The saturation field of the spin-(½, 1) XXZ two-leg ladder with single-ion anisotropy and biquadratic exchange

Each cell n ∈ ℤ has spins aₙ and bₙ of lengths ½ and 1 (ħ = 1), and

H = H₀ − h Sᶻ_total, with H₀ = Σₙ [−(aˣₙaˣₙ₊₁ + aʸₙaʸₙ₊₁) − (bˣₙbˣₙ₊₁ + bʸₙbʸₙ₊₁) − 2 (aᶻₙaᶻₙ₊₁ + bᶻₙbᶻₙ₊₁) + 2 (aˣₙbˣₙ + aʸₙbʸₙ) + 4 aᶻₙbᶻₙ − 0.5 (bᶻₙ)² − (bₙ·bₙ₊₁)²].

Bracket h_sat, the least h at which the polarized state is a ground state.

Bounds and percentage ranges are rounded outwards (lower ends down, upper ends up). Excesses come from the printed numbers.

The polarized state has ⟨H₀⟩ = −2 × 1/4 − 2 × 1 + 4 × 1/2 − 0.5 × 1 − 1 = −2 per cell. A magnon (one spin lowered by a step) of momentum k costs an eigenvalue of h + T, where the Hermitian matrix T has

T_aa = −2 − cos k, T_bb = 2.5 − 2 cos k, T_ab = √2.

With u = cos k, det(h + T) = h² − 3uh + 0.5h + 2u² + 1.5u − 7. This is (h + 1)(h − 3.5) at k = 0 and h² + 3.5h − 6.5 at k = π. Over all k, the largest root in h occurs at k = 0. Below it a magnon lowers the energy, so h_sat ≥ h₁ = 3.5, where det(h + T) = 2(u − 1)(u − 3.5).

N magnons that change H₀ by E prove h_sat ≥ −E/N. A site named twice is lowered twice. On Bloch sums of the magnon pairs a₁a₂, a₁a₃, a₁a₄ and b₁a₂ with momentum 0, H₀ changes by [[−6, −1, 0, √2], [−1, −4, −1, 0], [0, −1, −4, 0], [√2, 0, 0, 0.5]], with lowest level at most −6.7056, so h_sat ≥ 3.3528, not yet above h₁. Each row below limits the span from the first magnon to the last, in sites ordered a₁, b₁, a₂, …, which cramps the larger N.

N | greatest span | states | momentum | mean span | h_sat ≥ | above h₁?
2 | 48 | 97 | 0 | 3.1 | 3.63526 | yes
3 | 24 | 600 | 0 | 4.8 | 3.77000 | yes
4 | 12 | 644 | 0 | 6.6 | 3.86906 | yes
5 | 8 | 404 | 0 | 8.0 | 3.80828 | yes
6 | 6 | 144 | 0 | 5.1 | 1.64351 | no

The four magnons favour a₁a₂a₃a₄ (63%), a₁a₃a₄a₅ (7.0%) and a₁a₂a₃a₅ (7.0%), with the rest spread over other configurations. A matrix-product state of bond dimension 16 has ⟨H₀⟩ ≤ −6.243955 and ⟨Sᶻ⟩ ≥ 0.499999 per cell, which gives h_sat ≥ (−2 + 6.243955)/(1.5 − 0.499999) ≥ 4.24395.

From above, H is the sum of the translates of

K = −(aˣ₁aˣ₂ + aʸ₁aʸ₂) − (bˣ₁bˣ₂ + bʸ₁bʸ₂) − 2 (aᶻ₁aᶻ₂ + bᶻ₁bᶻ₂) + aˣ₁bˣ₁ + aʸ₁bʸ₁ + aˣ₂bˣ₂ + aʸ₂bʸ₂ + 2 (aᶻ₁bᶻ₁ + aᶻ₂bᶻ₂) − (1/4) [(bᶻ₁)² + (bᶻ₂)²] − (b₁·b₂)² − h[(1/2) (aᶻ₁ + aᶻ₂ + bᶻ₁ + bᶻ₂)],

whose polarized state lies below all its states with 1, 2, 3 and 4 magnons beyond h ≈ 3.500, 4.2571, 1.722 and 2.129 respectively (no larger number needs more than the highest of these), so h_sat ≤ 4.258. Longer runs of sites, and added terms that cancel between translates, give these upper bounds:

best cluster tried of each length | equal shares | best terms added | excess over 4.24395 | time
a₁…b₂ | 4.258 | 4.258 | 0.33% | 0.07 s
a₁…a₃ | 5.640 | 4.2454 | 0.034% | 0.1 s
a₁…b₃ | 4.259 | 4.2454 | 0.034% | 0.2 s
a₁…a₄ | 5.237 | 4.24413 | 0.0042% | 0.6 s

So 4.24395 ≤ h_sat ≤ 4.24413, which exceeds h₁ by 21.2 to 21.3%. The lower bound comes from the matrix-product state, and the upper from the row a₁…a₄, by separate certificates that are not printed.

With coupling g on (bₙ·bₙ₊₁)², and 2, 3 and 4 magnons kept within spans of only 32, 16 and 10 sites, which can understate or hide their binding:

g | h₁ | reached at | from 2 to 4 magnons | best upper bound on a₁…a₄
−0.25 | 3.5 | k = 0 | 3.8623 (N = 4) | 4.2434
−0.5 | 3.5 | k = 0 | 3.8625 (N = 4) | 4.2436
−1.5 | 3.5 | k = 0 | 3.8639 (N = 4) | 4.2449
−2 | 3.5 | k = 0 | 3.8654 (N = 4) | 4.2461
−3 | 3.5 | k = 0 | 4.9305 (N = 2) | 5.0722